Handy–Bessis bounds for the asymmetric double well 2x⁶ + 10x⁴ − 0.25x³ − 6x² − 0.5x

A particle on the whole line has H = ½p² + V, with V = 2x⁶ + 10x⁴ − 0.25x³ − 6x² − 0.5x and ħ = m = 1. V has a local minimum of −1.16 at x ≈ 0.552; a local minimum of −0.563 at x ≈ −0.497; a local maximum of 0.0105 at x ≈ −0.0420. Bound the lowest level, E₀.

Bounds, including derived ones, are rounded outwards (lower ones down, upper ones up). Widths come from the printed numbers.

The lowest state has no node, so μₜ = ∫xᵗψ dx are the moments of a positive measure. For a test function h, (H − E)h = R with
  R = −0.5h″ + (2x⁶ + 10x⁴ − 0.25x³ − 6x² − 0.5x − E)h.
At E = E₀, ∫Rψ dx = 0. Taking h = xᵗ gives
  2μₜ₊₆ + 10μₜ₊₄ − 0.25μₜ₊₃ − 6μₜ₊₂ − 0.5μₜ₊₁ − Eμₜ − 0.5t(t − 1)μₜ₋₂ = 0
With μ₀ = 1, in terms of E, μ₁, μ₂, μ₃, μ₄ and μ₅,
  μ₆ = 0.5E + 0.25μ₁ + 3μ₂ + 0.125μ₃ − 5μ₄
  μ₇ = 0.5Eμ₁ + 0.25μ₂ + 3μ₃ + 0.125μ₄ − 5μ₅
  μ₈ = 0.5 − 2.5E − 1.25μ₁ − 15μ₂ + 0.5Eμ₂ − 0.375μ₃ + 28μ₄ + 0.125μ₅
  μ₉ = (4E + 98μ₁ − 160Eμ₁ − 56μ₂ − 959μ₃ + 32Eμ₃ − 64μ₄ + 1792μ₅)/64

Their Hankel matrix must be positive. For instance,
  μ₄μ₆ − μ₅² = 0.5Eμ₄ + 0.25μ₁μ₄ + 3μ₂μ₄ + 0.125μ₃μ₄ − 5μ₄² − μ₅² ≥ 0
Where that fails, some h has R > 0, which the integral above forbids at E₀. At E = −0.6,
  h = x⁴ − x³ − 5x² + 2x + 8.6
  h″ = 12x² − 6x − 10
  R = 2x¹⁰ − 2x⁹ − 6.25x⁷ − 38.55x⁶ + 26.75x⁵ + 116.6x⁴ − 12.25x³ − 61.6x² − 0.1x + 10.16
R is positive, with minimum 0.27 at x ≈ 0.559. As h > 0 too, the local energy E + R/h exceeds E, and E₀ > −0.6 (Barta).
At E = 1.6,
  h = x⁶ − 10x⁴ + 30x² − 20
  h″ = 30x⁴ − 120x² + 60
  R = 2x¹² − 10x¹⁰ − 0.25x⁹ − 46x⁸ + 2x⁷ + 318.4x⁶ − 2.5x⁵ − 379x⁴ − 10x³ + 132x² + 10x + 2
R is positive, with minimum 1.8 at x ≈ −0.0380. Here h changes sign at x ≈ ±0.962. Kept only where h < 0, so that hR < 0, the test function is a trial state of energy below E, so E₀ < 1.6.
The table has the best bounds found as more moments are used, each with an exactly checked h. Diagonalization guides the search for E. The interval's width is relative to the first excitation energy, E₁ − E₀ ≈ 2.73.

moments up to | matrix size | E₀ | width | seconds
x⁶ | 4 | ≥ −1.2 | — | 0.01
x⁸ | 5 | ≥ −1.2 | — | 0.01
x¹⁰ | 6 | ≥ −0.3 | — | 0.02
x¹² | 7 | [0.12, 1.3] | 0.43 | 0.02
x¹⁴ | 8 | [0.12, 0.75] | 0.23 | 0.02
x¹⁶ | 9 | [0.521, 0.74] | 0.080 | 0.03
x²⁰ | 11 | [0.533, 0.576] | 0.016 | 0.05
x²⁴ | 13 | [0.5611, 0.5644] | 0.0012 | 0.07
x²⁸ | 15 | [0.56305, 0.5639] | 3.1×10⁻⁴ | 0.1
x³² | 17 | [0.563201, 0.563255] | 2.0×10⁻⁵ | 0.1
x⁴⁰ | 21 | [0.56323111, 0.5632322] | 4.0×10⁻⁷ | 0.3

Any positive factor may multiply both the measure and the test function, which changes the recursion. With moments up to x¹⁶, and factors scaled to the diagonalized state's size:

factor | E₀ | width
exp(−0.6x²) | [0.49, 0.604] | 0.042
exp(−1.4x²) | [0.525, 0.573] | 0.018
exp(−4x²) | [0.537, 0.569] | 0.012
exp(−0.6x⁴) | ≤ 54.2 | —
exp(−1.6x⁴) | ≤ 0.5672 | —
exp(−4x⁴) | ≤ 0.75 | —

With the factor exp(−4x²),
  R = −0.5h″ + 8xh′ + (2x⁶ + 10x⁴ − 0.25x³ − 38x² − 0.5x + 4 − E)h
  2μₜ₊₆ + 10μₜ₊₄ − 0.25μₜ₊₃ − 38μₜ₊₂ − 0.5μₜ₊₁ + [4(2t + 1) − E]μₜ − 0.5t(t − 1)μₜ₋₂ = 0
At E = 0.5,
  h = x⁶ + 0.3x⁵ + 1.2x⁴ + 0.17x³ + 0.86x² + 0.06x + 0.247
  h′ = 6x⁵ + 1.5x⁴ + 4.8x³ + 0.51x² + 1.72x + 0.06
  h″ = 30x⁴ + 6x³ + 14.4x² + 1.02x + 1.72
  R = 2x¹² + 0.6x¹¹ + 12.4x¹⁰ + 3.09x⁹ − 24.355x⁸ − 10.38x⁷ + 14.8015x⁶ + 6.375x⁵ − 2.71x⁴ − 1.09675x³ + 0.154x² + 0.0565x + 0.0045
R is positive, with minimum 0.0011 at x ≈ −0.111. Also h > 0, so E₀ > 0.5.
At E = 1.1,
  h = x⁶ − 2x⁴ − 0.2x³ − 1.5x² − 0.1x − 0.51
  h′ = 6x⁵ − 8x³ − 0.6x² − 3x − 0.1
  h″ = 30x⁴ − 24x² − 1.2x − 3
  R = 2x¹² + 6x¹⁰ − 0.65x⁹ − 61x⁸ − 2.2x⁷ + 110.93x⁶ + 7.975x⁵ − 32.775x⁴ − 0.7025x³ + 3.08x² − 0.235x + 0.021
R is positive, with minimum 0.016 at x ≈ 0.0400. Here h changes sign at x ≈ −1.59 and 1.66, so E₀ < 1.1.

moments up to | E₀ with this factor | width | seconds
x⁶ | ≥ −25.2 | — | 0.01
x⁸ | [−9.8, 4.3] | 5.2 | 0.02
x¹⁰ | [−0.8, 1.9] | 0.99 | 0.02
x¹² | [0.51, 0.97] | 0.17 | 0.02
x¹⁴ | [0.537, 0.65] | 0.041 | 0.03
x¹⁶ | [0.537, 0.569] | 0.012 | 0.03
x²⁰ | [0.56275, 0.5649] | 7.9×10⁻⁴ | 0.05
x²⁴ | [0.56313, 0.563267] | 5.0×10⁻⁵ | 0.07
x²⁸ | [0.5632292, 0.563239] | 3.6×10⁻⁶ | 0.1
x³² | [0.56323098, 0.56323162] | 2.3×10⁻⁷ | 0.2

Together, these bounds put E₀ in [0.56323111, 0.56323162].

Perturbation theory about the oscillator 3.92x², whose lowest state is exp(−1.4x²), multiplies that state by 1 + h₁ + h₂ + …, with
  h₁ = (34650x + 106023x² + 4900x³ − 173250x⁴ − 19600x⁶)/164640
Its partial sums, of the terms as rounded, compare with the best bounds on E₀ as follows.

order | energy term | sum | (sum − nearer bound)/(E₁ − E₀)
0 and 1 | 41491/54880 ≈ 0.756 | 0.756 | 0.071
2 | ≈ −0.698 | 0.058 | −0.19
3 | ≈ 4.149 | 4.207 | 1.3
4 | ≈ −42.443 | −38.236 | −14

Let E* be the lowest level for V = 2x⁶ + 10x⁴ − 0.25x³ − 3x² − 0.5x. With test functions exp(−4x²) h,
  R = −0.5h″ + 8xh′ + (2x⁶ + 10x⁴ − 0.25x³ − 35x² − 0.5x + 4 − E)h
  2μₜ₊₆ + 10μₜ₊₄ − 0.25μₜ₊₃ − 35μₜ₊₂ − 0.5μₜ₊₁ + [4(2t + 1) − E]μₜ − 0.5t(t − 1)μₜ₋₂ = 0
  μ₆ = −2 + 0.5E + 0.25μ₁ + 17.5μ₂ + 0.125μ₃ − 5μ₄
  μ₇ = −6μ₁ + 0.5Eμ₁ + 0.25μ₂ + 17.5μ₃ + 0.125μ₄ − 5μ₅
  μ₈ = 10.5 − 2.5E − 1.25μ₁ − 97.5μ₂ + 0.5Eμ₂ − 0.375μ₃ + 42.5μ₄ + 0.125μ₅
At E = 1.02,
  h = x⁶ + 0.3x⁵ + 1.7x⁴ + 0.23x³ + 1.44x² + 0.09x + 0.485
  h′ = 6x⁵ + 1.5x⁴ + 6.8x³ + 0.69x² + 2.88x + 0.09
  h″ = 30x⁴ + 6x³ + 20.4x² + 1.38x + 2.88
  R = 2x¹² + 0.6x¹¹ + 13.4x¹⁰ + 3.21x⁹ − 15.195x⁸ − 8.945x⁷ + 6.6425x⁶ + 4.534x⁵ − 1.2215x⁴ − 0.78585x³ + 0.1112x² + 0.0557x + 0.0053
R is positive, with minimum 0.0012 at x ≈ −0.135. Also h > 0, so E* > 1.02.
At E = 2.4,
  h = x⁴ − 2x² − 1
  h′ = 4x³ − 4x
  h″ = 12x² − 4
  R = 2x¹⁰ + 6x⁸ − 0.25x⁷ − 57x⁶ + 93.6x⁴ + 1.25x³ − 6.2x² + 0.5x + 0.4
R is positive, with minimum 0.19 at x ≈ −0.208. Here h changes sign at x ≈ ±1.55, so E* < 2.4.
Moments up to x³² put E* in [1.05989120, 1.05989145], and E* − E₀ in [0.49665958, 0.49666034].